Bound states of a waveguide link with two leads

· · · · A · ·
· ← B · C D ·
· · E · F G →
· H I J K L ·
M N O P Q R S
· T · · U · ·

The lettered columns are 2, 2, 1, 1, 2, 2 and 2 wide, and the rows, from the top, 2, 2, 2, 2, 2 and 2 high. Each arrow continues its row or column to infinity. With hard walls, bound the eigenvalues λₙ of −∇² below the continuum.

Bounds are rounded outwards (lower ones down, upper ones up). Gaps and binding energies come from the printed numbers.

The leads are 2 wide, so the continuum's edge is π²/4 = 2.467401. Hersch's method gives each shared border its own number p, and adds p∫ψ² over that border to the energy on one side and −p∫ψ² on the other, which changes nothing in total. Each piece then separates into intervals with these Robin coefficients at their ends (∞ at walls), and λ₁ is at least the lowest piece's level. The table gives each interval's two coefficients and its ground state, with rounded constants and coordinates measured within the piece, and adds up the exact levels, each rounded down.

piece | x ends: ground state | y ends: ground state | level ≥
A | (∞, ∞): sin(πx/2) | (−1.41, ∞): sinh(1.40(2−y)) | 2.467 − 1.959 = 0.508
B | (1.4, ∞): sin(2.15(1−x)) | (−2.03, ∞): sinh(2.03(2−y)) | 4.615 − 4.116 = 0.499
C | (∞, −0.05): sin(0.752x) | (−0.43, 1.41): sinh(0.266(2−y) + 0.19) | 0.565 − 0.071 = 0.494
D | (0.05, ∞): sin(0.816(2−x)) | (−0.61, ∞): sinh(0.415(2−y)) | 0.665 − 0.173 = 0.492
E | (∞, ∞): sin(πx) | (−3.06, 2.03): cosh(3.06(2−y) + 0.80) | 9.869 − 9.364 = 0.505
F | (∞, 0.07): sin(0.828x) | (−0.43, 0.43): exp(−0.43y) | 0.684 − 0.185 = 0.499
G | (−0.07, 1.4): sin(0.537(2−x) + 0.37) | (−0.01, 0.61): cos(0.454y + 0.022) | 0.288 + 0.206 = 0.494
H | (∞, −0.52): sinh(0.174x) | (−0.08, ∞): sin(0.731(2−y)) | −0.031 + 0.534 = 0.503
I | (0.52, −0.29): sin(0.271x + 0.48) | (−0.03, 3.06): sin(0.657(2−y) + 0.21) | 0.073 + 0.431 = 0.504
J | (0.29, −0.39): cosh(0.469x + 0.72) | (0.11, ∞): sin(0.850(2−y)) | −0.221 + 0.722 = 0.501
K | (0.39, 0.16): cos(0.492x − 0.67) | (0.16, 0.43): cos(0.506y − 0.31) | 0.242 + 0.255 = 0.497
L | (−0.16, ∞): sin(0.668(2−x)) | (0.1, 0.01): cos(0.228y − 0.41) | 0.445 + 0.052 = 0.497
M | (∞, −1.41): sinh(1.40x) | (∞, ∞): sin(πy/2) | −1.959 + 2.467 = 0.508
N | (1.41, −0.28): sin(0.310x + 0.22) | (1.41, 0.08): sin(0.636y + 0.42) | 0.095 + 0.404 = 0.499
O | (0.28, −0.33): cosh(0.381x + 0.94) | (∞, 0.03): sin(0.804y) | −0.145 + 0.646 = 0.501
P | (0.33, −0.25): sinh(0.0493x + 0.15) | (∞, −0.11): sin(0.708y) | −0.003 + 0.501 = 0.498
Q | (0.25, 0.38): cos(0.531x − 0.44) | (1.41, −0.16): sin(0.460y + 0.32) | 0.281 + 0.211 = 0.492
R | (−0.38, 1.41): sinh(0.111(2−x) + 0.079) | (∞, −0.1): sin(0.716y) | −0.013 + 0.512 = 0.499
S | (−1.41, ∞): sinh(1.40(2−x)) | (∞, ∞): sin(πy/2) | −1.959 + 2.467 = 0.508
T | (∞, ∞): sin(πx/2) | (∞, −1.41): sinh(1.40y) | 2.467 − 1.959 = 0.508
U | (∞, ∞): sin(πx/2) | (∞, −1.41): sinh(1.40y) | 2.467 − 1.959 = 0.508

The leads at B and G, with p = −1.4, have π²/4 − 1.4² ≥ 0.507. So λ₁ ≥ 0.492.

Cutting off a lead 1.5 widths down with a Robin wall of coefficient κ leaves a tail that costs at least its threshold minus κ². So λₙ is at least the smaller of that and the cut region's n-th level, which finite elements bound by Lehmann–Goerisch. The same functions, with tails that decay at the rate κ, give upper bounds. Binding is the edge minus the upper bound.

n | κ | lower | upper | binding/edge | gap/binding
1 | 1.385 | 0.547965 | 0.547970 | 77.8% | 0.00026%
2 | 1.27 | 0.852232 | 0.852242 | 65.5% | 0.00062%
3 | 1.169 | 1.09907 | 1.09908 | 55.5% | 0.00073%
4 | 0.9175 | 1.62530 | 1.62532 | 34.1% | 0.0024%
5 | 0.8459 | 1.75160 | 1.75164 | 29.0% | 0.0056%
6 | 0.5789 | 2.13205 | 2.13210 | 13.6% | 0.015%
7 | 0.4932 | 2.22395 | 2.22401 | 9.86% | 0.025%

Neumann cuts at the arrows' tails leave level 8 at or above 2.619, so exactly seven levels lie below the edge. The maps give the trial probabilities in percent (uncertified), with the sign of ψ, or ± where both signs matter.

n = 1, with under 1% in the leads:
 ·  ·  ·  · <1  ·  ·
 ·  · <1  ·  1  1  ·
 ·  · <1  ·  8  9  ·
 ·  1  3  6 27 13  ·
<1  2  3  5 16  5 <1
 · <1  ·  · <1  ·  ·

n = 2, with 1% in the leads:
  ·   ·   ·   ·  <1   ·   ·
  ·   ·  <1   ·  +6  +7   ·
  ·   ·  <1   · +13 +19   ·
  ·  −6  −7  −5  ±4  +4   ·
 <1  −9  −8  −6  −5  <1  <1
  ·  <1   ·   ·  <1   ·   ·

n = 3, with under 1% in the leads:
  ·   ·   ·   ·  <1   ·   ·
  ·   ·  <1   ·  +7  +6   ·
  ·   ·  <1   ·  +6  +8   ·
  ·  +9  +6  +1  −7  −6   ·
 +1 +16  +6  +1 −10  −9  <1
  ·  +1   ·   ·  <1   ·   ·

n = 4, with under 1% in the leads:
  ·   ·   ·   ·  −1   ·   ·
  ·   ·  <1   · −12  −7   ·
  ·   ·  <1   ·  ±3  ±5   ·
  ·  +4  <1  −3  ±7 +16   ·
 +2 +16  ±1  −6 −13  +2  <1
  ·  +1   ·   ·  −1   ·   ·

n = 5, with under 1% in the leads:
  ·   ·   ·   ·  +1   ·   ·
  ·   ·  <1   ·  +8  +6   ·
  ·   ·  <1   ·  ±5  ±2   ·
  ·  +1  −2  −7 −15  ±5   ·
 +1 +10  <1  −1 +11 +21  +2
  ·  +1   ·   ·  +1   ·   ·

n = 6, with 13% in the leads:
  ·   ·   ·   ·  −2   ·   ·
  ·   ·  <1   · −15  ±2   ·
  ·   ·  <1   ·  −7 +32   ·
  ·  <1  <1  ±1 −11  ±3   ·
 −1  −2  +1  +3  +6  <1  <1
  ·  <1   ·   ·  +1   ·   ·

n = 7, with under 1% in the leads:
  ·   ·   ·   ·  <1   ·   ·
  ·   ·  <1   ·  −1  −1   ·
  ·   ·  <1   ·  +2  <1   ·
  ·  −9 −14  −4  +3  −6   ·
 +5 +20  ±1  ±1 +10 −12  −3
  ·  +6   ·   ·  +2   ·   ·